Which solvable potential comes closest to a sum of two powers?

In the continuum in three dimensions, H = −∇² + V(r) (ħ = 1, mass ½), with V(r) = r^(3/2) − 0.2/√r. With n radial nodes, bound the levels (n = 0, ℓ = 3), (n = 2, ℓ = 1), (n = 0, ℓ = 6) and (n = 2, ℓ = 3) by pointwise comparison with solvable potentials. Errors, in brackets, are relative to the kinetic energy.

Bounds are rounded outwards (lower ones down, upper ones up). Errors and the gap come from the printed numbers.

Let U be V plus the centrifugal term. If U − W ≥ c everywhere, min–max puts each level above c plus W's level, and U − W ≤ c puts it below. Each c is proved in interval arithmetic, for rounded parameters. Only some of the forms tried are listed. On each side the last is the best, leaving aside any that barely improves on a simpler one. Errors are measured from the middle of the node count's interval.

For n = 0, ℓ = 3, U = r^(3/2) − 0.2/√r + 12/r², and a validated node count gives 6.97053 < E < 6.97054, with a kinetic energy near 3.06.
- The Coulomb form, W = s(s − 1)/r² − b/r, has the level −b²/(2n + 2s)². With s = 4 and b = 13.4: W = 12/r² − 13.4/r and U − W ≥ 9.172, tightest at r ≈ 2.4. Adding −(13.4/8)² ≈ −2.806 gives E ≥ 6.36 (20%).
- The Pöschl–Teller form, W = α²s(s − 1)/sinh²(αr) − α²b(b + 1) sech²(αr), has the level −α²(b − s − 2n)² if b > s + 2n. With α = 0.15, s = 3.91 and b = 32.7: W = 0.25600725/sinh²(0.15r) − 24.794775 sech²(0.15r) and U − W ≥ 25.61208, tightest at r ≈ 1.7 and 3.2. Adding −(0.15·28.79)² ≈ −18.64944 gives E ≥ 6.9626 (0.26%).
- From below, the search found no gain from moving s away from 4 in the Coulomb form.
- The oscillator form, W = s(s − 1)/r² + b²r², has the level b(4n + 2s + 1). With s = 4 and b = 0.688: W = 12/r² + 0.473344r² and U − W ≤ 0.8689, tightest at r ≈ 2.6. Adding 0.688·9 ≈ 6.1920 gives E ≤ 7.061 (3.0%).
- The trigonometric Rosen–Morse form, W = s(s − 1)α²/sin²(αr) − bα cot(αr), has the level −b²/(2n + 2s)² + α²(n + s)² inside a wall at π/α. With α = 0.45, s = 5.05 and b = 12.2: W = 4.14163125/sin²(0.45r) − 5.49 cot(0.45r) and U − W ≤ 3.301, tightest at r ≈ 1.8. Adding 2.2725² − (12.2/10.1)² ≈ 3.7052 gives E ≤ 7.007 (1.2%).
- From above, the search found no gain from moving s away from 4 in the oscillator form.
The gap is 1.5%. This is how far the two best curves lie from U:
r | 1.3 | 1.9 | 2.5 | 3.1 | 3.9
probability inside r | 2% | 17% | 52% | 84% | 98%
Pöschl–Teller, below | 0.0228 | 0.0031 | 0.0074 | 0.0002 | 0.0363
trigonometric Rosen–Morse, above | 0.1873 | 0.0026 | 0.0185 | 0.0049 | 0.2197

For n = 2, ℓ = 1, U = r^(3/2) − 0.2/√r + 2/r², and a validated node count gives 9.3885 < E < 9.3886, with a kinetic energy near 4.10.
- Pöschl–Teller, with α = 0.15, s = 1.93 and b = 33.5: W = 0.04038525/sinh²(0.15r) − 26.004375 sech²(0.15r) and U − W ≥ 26.4283, tightest at r ≈ 3.9. Adding −(0.15·27.57)² ≈ −17.1024 gives E ≥ 9.325 (1.6%).
- Trigonometric Rosen–Morse, with α = 0.49, s = 2.97 and b = 8.86: W = 1.40480109/sin²(0.49r) − 4.3414 cot(0.49r) and U − W ≤ 4.615, tightest at r ≈ 0.94 and 3.9. Adding 2.4353² − (8.86/9.94)² ≈ 5.136 gives E ≤ 9.76 (9.1%).
- Oscillator, with s = 2 and b = 0.65: W = 2/r² + 0.4225r² and U − W ≤ 1.287, tightest at r ≈ 3.2. Adding 0.65·13 ≈ 8.450 gives E ≤ 9.74 (8.6%).

For n = 0, ℓ = 6, U = r^(3/2) − 0.2/√r + 42/r², and a validated node count gives 10.94259 < E < 10.94260, with a kinetic energy near 4.75.
- Coulomb, with s = 7 and b = 29.5: W = 42/r² − 29.5/r and U − W ≥ 14.823, tightest at r ≈ 3.3. Adding −(29.5/14)² ≈ −4.440 gives E ≥ 10.38 (12%).
- Pöschl–Teller, with α = 0.11, s = 6.84 and b = 56.3: W = 0.48334176/sinh²(0.11r) − 39.034479 sech²(0.11r) and U − W ≥ 40.53873, tightest at r ≈ 2.6 and 4.0. Adding −(0.11·49.46)² ≈ −29.60013 gives E ≥ 10.9386 (0.084%).
- Oscillator, with s = 7 and b = 0.637: W = 42/r² + 0.405769r² and U − W ≤ 1.4708, tightest at r ≈ 3.4. Adding 0.637·15 ≈ 9.5550 gives E ≤ 11.026 (1.8%).
- Trigonometric Rosen–Morse, with α = 0.33, s = 8.72 and b = 26.1: W = 7.33097376/sin²(0.33r) − 8.613 cot(0.33r) and U − W ≤ 4.9197, tightest at r ≈ 2.6 and 4.0. Adding 2.8776² − (26.1/17.44)² ≈ 6.0409 gives E ≤ 10.961 (0.39%).

For n = 2, ℓ = 3, U = r^(3/2) − 0.2/√r + 12/r², and a validated node count gives 11.9352 < E < 11.9353, with a kinetic energy near 5.18.
- Coulomb, with s = 4 and b = 23.8: W = 12/r² − 23.8/r and U − W ≥ 13.013, tightest at r ≈ 3.0. Adding −(23.8/12)² ≈ −3.934 gives E ≥ 9.07 (55%).
- Pöschl–Teller, with α = 0.12, s = 3.89 and b = 49.1: W = 0.16188624/sinh²(0.12r) − 35.422704 sech²(0.12r) and U − W ≥ 36.3537, tightest at r ≈ 4.5. Adding −(0.12·41.21)² ≈ −24.4550 gives E ≥ 11.898 (0.72%).
- Oscillator, with s = 4 and b = 0.627: W = 12/r² + 0.393129r² and U − W ≤ 1.632, tightest at r ≈ 3.7. Adding 0.627·17 ≈ 10.659 gives E ≤ 12.30 (7.0%).
- Trigonometric Rosen–Morse, with α = 0.38, s = 5.4 and b = 17.5: W = 3.430944/sin²(0.38r) − 6.65 cot(0.38r) and U − W ≤ 5.615, tightest at r ≈ 1.5 and 4.5. Adding 2.812² − (17.5/14.8)² ≈ 6.509 gives E ≤ 12.13 (3.8%).

By these comparisons, the step from (n = 0, ℓ = 3) up to (n = 2, ℓ = 1) is between 2.31 and 2.78, which proves their order.